Diffusion coefficient of a generalized exclusion process with up to 3 particles a site

Each site of an infinite chain holds 0 to 3 particles. Strings of adjacent sites change at these rates:
10 ⇌ 01: 1 both ways
11 ⇌ 02: 1 both ways
12 ⇌ 03: 2 forward, 4 back
20 ⇌ 11: 1 both ways
21 ⇌ 12: 4 both ways
22 ⇌ 13: 1 forward, 2 back
30 ⇌ 21: 4 forward, 2 back
31 ⇌ 22: 2 forward, 1 back
32 ⇌ 23: 1 both ways
In equilibrium the sites are independent, and 0, 1, 2, 3 have probabilities 54/79, 18/79, 6/79, 1/79. Particles are conserved, so there is no gap: if nothing else is conserved, hydrodynamics predicts that a wave of small wave number k relaxes at the rate Dk². Bound the Green–Kubo coefficient D.

Bounds are rounded outwards (lower ones down, upper ones up). Percentages come from the printed bounds, and the one after “at least” is rounded down.

The density is 33/79, and the particle number's variance per site is χ = 2940/6241. By the Varadhan–Spohn formula, Dχ is the infimum of ΣPc(d + δG)². The sum is over the forward moves, of probability P, rate c and particle displacement d, and δG is the change in any weighted count G of local patterns. G = 0 gives Dχ ≤ (972/6241) + (324/6241) + (108/6241)(2) + (324/6241) + (108/6241)(4) + (36/6241) + (54/6241)(4) + (18/6241)(2) + (6/6241) = 2562/6241, so D ≤ 61/70.

Upper bounds. Let N count a pattern, with * for any site. Scaling one count optimally removes b²/A, where b = ΣPc·d·δG and A = ΣPc·δG². For G = N(12) − N(21), the flux Pc splits by (d, δG) as (1, −1): 0.081242, (1, 0): 0.23477, (1, 1): 0.059997, (1, 2): 0.034499. The distinct gains from a pattern of up to 2 sites that contains no 0, alone or less its mirror image:
G | b | A | D ≤
N(12) | 0.023876 | 0.12974 | 0.8622
N(13) | −0.002190 | 0.01969 | 0.8710
N(23) | −0.001095 | 0.006051 | 0.8711
N(12) − N(21) | 0.04775 | 0.2792 | 0.8541
N(13) − N(31) | −0.004381 | 0.03398 | 0.8703
N(23) − N(32) | −0.002190 | 0.01371 | 0.8707
Together, N(12) − N(21), N(23) − N(32) and N(13) − N(31) have A = [[0.2792,0.009921,−0.008324], [0.009921,0.01371,−0.005030], [−0.008324,−0.005030,0.03398]] and b = (0.04775, −0.002190, −0.004381). The weights −A⁻¹b = (−0.179, 0.339, 0.135) remove b·A⁻¹b, and give D ≤ 0.8505.

Lower bounds. Take other reversible rates a, of either sign, on the same moves, such that forward minus backward rates in a window equal h(window less its last site) − h(window less its first). Then ΣPa·δG = 0 for every G, and Cauchy–Schwarz gives Dχ ≥ (ΣPad)²/Σ(Pa²/c).
With each rule padded to 2 sites, take a = 6 for 10→01, 7 for 11→02, 12 for 12→03, 7 for 20→11, 13 for 21→12, 9 for 22→13, 24 for 30→21, 18 for 31→22, 17 for 32→23. Then h = 6[1] + 7[2] + 24[3], where brackets test a pattern. So Dχ ≥ (2.4217)²/(15.130), and D ≥ 0.8228.

Optimizing over all patterns, or all such rates, within a window:
sites | independent choices of a | D ≥ | D ≤ | seconds
2 | 3 | 0.8230 | 0.8505 | <0.01
3 | 3 | 0.8230 | 0.84937 | 0.08
4 | 24 | 0.84825 | 0.84924 | 1
5 | 78 | 0.84853 | – | 1

So 0.84853 ≤ D ≤ 0.84924, a width of 0.084% of the upper bound. The uncorrelated estimate G = 0 is too high by at least 2.6%. With the same rates at other densities (a on 4 sites, G on 3):
density | bound from G = 0 | D ≥ | D ≤
1569/40879 | 0.9389 | 0.9380 | 0.9381
201/1639 | 0.8738 | 0.8683 | 0.8685
9/7 | 1.039 | 0.9956 | 1.002
123/53 | 1.106 | 1.083 | 1.086